Moment hierarchy for the mixed-spin (5/2, 1/2) Heisenberg model on a bond-depleted diamond lattice, J = (1, −1, 1)

Spins 5/2 (A sites) and 1/2 (B and C sites) sit on an infinite diamond lattice with 1/4 of its bonds removed. Its 3D cell has eight sites (A1, A2, B1 to B4, C1, C2), and B4(1,0,0) is B4 shifted by (1,0,0) cells. Each cell's twelve bonds form three symmetry classes:
class 1, J₁ = 1: A1–B2, A1–B3, A2–B1, A2–B4 (making three-site paths)
class 2, J₂ = −1: A1–B1, A1–B4(1,0,0), A2–B2(0,−1,1), A2–B3(0,0,1) (making three-site paths)
class 3, J₃ = 1: B1–C1, B2–C2, B3–C2(1,0,0), B4–C1(0,1,0) (making three-site paths)
H = Σ J Sᵢ·Sⱼ counts each bond once, with ħ = 1. Bound the ground-state energy per site, e.

Bounds and proved ranges are rounded outwards (lower ends down, upper ends up). Gaps and percentages come from the printed numbers.

Let c₁, c₂, c₃ be the means of ⟨S·S⟩ over each class. Then e = 0.5 c₁ − 0.5 c₂ + 0.5 c₃. Squares give a first bound. Their four-spin terms cancel by S×S = iS, and an unbonded pair is given its extreme S·S.
Let S be B1's spin, and L₁ the spin of A2, L₂ the spin of A1 and L₃ the spin of C1. For U = −3.8 S − 0.5 L₁ − 0.5 L₃ + iS×(0.9 L₁ + L₃) and V = 1.9 + S·(0.9 L₁ + L₃),
  0 ≤ U†·U + V² = 14.44 + 12.35 S·L₁ + 13.2 S·L₃ + 0.8575 L₁² + 1.85 L₁·L₃ + L₃².
On average S·L₁ = c₁, S·L₃ = c₃, L₁² = 8.75, L₁·L₃ ≤ 1.25 and L₃² = 0.75, so 12.35 c₁ + 13.2 c₃ ≥ −25.005625.
Multiplying by 0.03788 gives e ≥ −0.94722 + R, with the remainder R = 0.03219 c₁ − 0.5 c₂ − 0.00002 c₃ (rounded away from zero). Since c₁ ≥ −7/4, c₂ ≤ 5/4 and c₃ ≤ 1/4, R ≥ −0.68134. So e ≥ −1.6286.

Any state bounds e from above. These repeat a unit along the given cell vectors, perhaps with commuting or disjoint gates on top, so that interval arithmetic can evaluate them on the infinite lattice.
optimized unit | repeated by | e ≤
eight unentangled spins | (1,0,0) (0,1,0) (0,0,1) | −1.375 + 10⁻⁶
eight spins with 12 commuting gates exp(−iθSᶻSᶻ), one a bond, in local axes | (1,0,0) (0,1,0) (0,0,1) | −1.4890
two 8-site clusters | (1,0,0) (1,−1,1) (0,1,1) | −1.4850
two 8-site clusters joined by four 3-site and one 2-site gate | (1,0,0) (1,−1,1) (0,1,1) | −1.4911

The matrix ⟨P†Q⟩ over any list of operators is positive semidefinite in every state. A ground state averaged over symmetries keeps its energy, so entries can be equated under translations and 4 point operations, and many vanish or coincide by spin symmetries and time reversal. Optimizing over the remaining entries, or moments, is a semidefinite program, whose dual certificate is verified in interval arithmetic. Lists are centred on A1, B1 and C1, with 1 included, and reach is the sum of an operator's sites' distances from the centre, in bonds. For example, with A1, B2, B1 as sites 0 to 2, the matrix's real part, summed over components, includes
P \ Q | S₀ | S₁ | S₂ | iS₀×S₁ | iS₀×S₂
S₀ | 35/4 | c₁ | c₂ | −c₁ | −c₂
S₁ | c₁ | 3/4 | ⟨S₁·S₂⟩ | c₁ | 0
S₂ | c₂ | ⟨S₁·S₂⟩ | 3/4 | 0 | c₂
iS₀×S₁ | −c₁ | c₁ | 0 | 35/8 − (1/2)c₁ | (35/4)⟨S₁·S₂⟩ − Re⟨(S₀·S₁)(S₀·S₂)⟩
iS₀×S₂ | −c₂ | 0 | c₂ | (35/4)⟨S₁·S₂⟩ − Re⟨(S₀·S₁)(S₀·S₂)⟩ | 35/8 − (1/2)c₂

rung | operators added (how many at each centre) | moments | e ≥ | relative gap to −1.4911 | uncertified c₁, c₂, c₃ | seconds
1 | Sᵢ to reach 1 (5+4+3) | 11 | −2.9368 | 97% | −2.56, 2.56, −0.75 | <0.1
2 | Sᵢ to reach 3 (29+25+19) | 166 | −2.9368 | 97% | −2.56, 2.56, −0.75 | <0.1
3 | Sᵢ·Sⱼ on bonds to reach 3 (12+10+6) | 216 | −1.7142 | 15% | −1.69, 1.25, −0.49 | <0.1
4 | Sᵢ×Sⱼ on bonds to reach 3 (12+10+6) | 308 | −1.5728 | 5.5% | −1.62, 1.18, −0.35 | 0.1
5 | rank-2 SᵢSⱼ on bonds to reach 3 (12+10+6) | 308 | −1.5728 | 5.5% | −1.62, 1.18, −0.35 | 0.1
6 | products of spins two steps apart to reach 2 (42+30+15) | 641 | −1.5357 | 3.0% | −1.58, 1.16, −0.33 | 0.4
7 | three-spin products to reach 3 (56+40+20) | 1256 | −1.5325 | 2.8% | −1.58, 1.16, −0.33 | 1
8 | Sᵢ to reach 4 (58+53+42); Sᵢ·Sⱼ on bonds to reach 5 (28+24+18); products of spins two steps apart to reach 4 (102+90+57) | 4185 | −1.5242 | 2.2% | −1.57, 1.16, −0.32 | 21
Rank 2 is the symmetric traceless part of the tensor product, and pairs two steps apart get all three products. Three-spin products live on connected triples, as Sᵢ(Sⱼ·Sₖ) and Sᵢ·(Sⱼ×Sₖ). The levels of a two-arm star require c₁ + c₃ ≥ −2, but rungs 1, 2 and 3 have −3.31, −3.31 and −2.18. Rung 4 has −1.97.

Starting from rung 7's −1.5325, each group of operators is either dropped or extended by one shell, and the extensions' gains were used to choose rung 8:
operators | e ≥ if dropped | next reach (how many) | moments | e ≥ if extended
Sᵢ | −1.5451 | 4 (58+53+42) | 2264 | −1.5254
Sᵢ·Sⱼ on bonds | −1.5326 | 5 (28+24+18) | 1577 | −1.5324
Sᵢ×Sⱼ on bonds | −1.5353 | 5 (28+24+18) | 1898 | −1.5301
rank-2 SᵢSⱼ on bonds | −1.5325 | 5 (28+24+18) | 2219 | −1.5325
products of spins two steps apart | −1.5439 | 4 (102+90+57) | 2707 | −1.5261
three-spin products | −1.5357 | 5 (72+64+28) | 2314 | −1.5318
Dropping Sᵢ costs most, 0.0126 or 30% of that rung's gap. Of the extensions that were run, that of Sᵢ gains most, 0.0071 or 17% of that rung's gap. Adding Sᵢ·Sⱼ on bonds gained 1.2226 at first, but only 0.0001 of that is lost by dropping them now.

Rung 8 raises the −1.6286 worked out above to −1.5242, with a separate certificate that isn't printed. So −1.5242 ≤ e ≤ −1.4911, which is 0.1161 to 0.1492 below the unentangled state's −1.375. Quantum Monte Carlo on 1152 sites at temperature 1/20 gives an uncertified −1.5095 ± 0.0002, 44% of the way from the lower bound to the upper. Minimizing and maximizing a mean under rung 7 and e ≤ −1.4911 bounds it too.
symmetry-averaged mean | rung 8, uncertified | best trial state | proved range
c₁ | −1.571 | −1.551 | −1.698 to −1.392
c₂ | 1.157 | 1.136 | 1.003 to 1.241
c₃ | −0.321 | −0.295 | −0.418 to −0.196
S·S on A1–A2 (2 steps) | −6.373 | not run | −6.805 to −5.458
S·S on A1–C1 (2 steps) | −1.299 | not run | −1.511 to −0.672
S·S on A1–B4 (3 steps) | 1.135 | not run | ≥ 0.654
S·S on A1–B2(1,0,0) (3 steps) | −1.126 | not run | not run
S·S on A1–C1(1,0,0) (4 steps) | −1.224 | not run | not run

At other values of J₂, rung 7 and a state with commuting gates, its repeating unit and angles chosen afresh for each row, give these bounds, beside the rung's uncertified means:
J₂ | e ≥ | e ≤ | relative gap | c₁ | c₂ | c₃ | S·S on A1–A2
−1.75 | −1.9773 | −1.9273 | 2.6% | −1.53 | 1.20 | −0.32 | −6.60
−1.5 | −1.8274 | −1.7793 | 2.7% | −1.54 | 1.19 | −0.32 | −6.57
−1.25 | −1.6790 | −1.6330 | 2.8% | −1.56 | 1.18 | −0.32 | −6.54
−0.75 | −1.3886 | −1.3481 | 3.0% | −1.60 | 1.14 | −0.33 | −6.43
−0.5 | −1.2489 | −1.2116 | 3.1% | −1.62 | 1.10 | −0.33 | −6.34
0 | −0.9933 | −0.9602 | 3.4% | −1.68 | 0.0001 | −0.31 | −0.001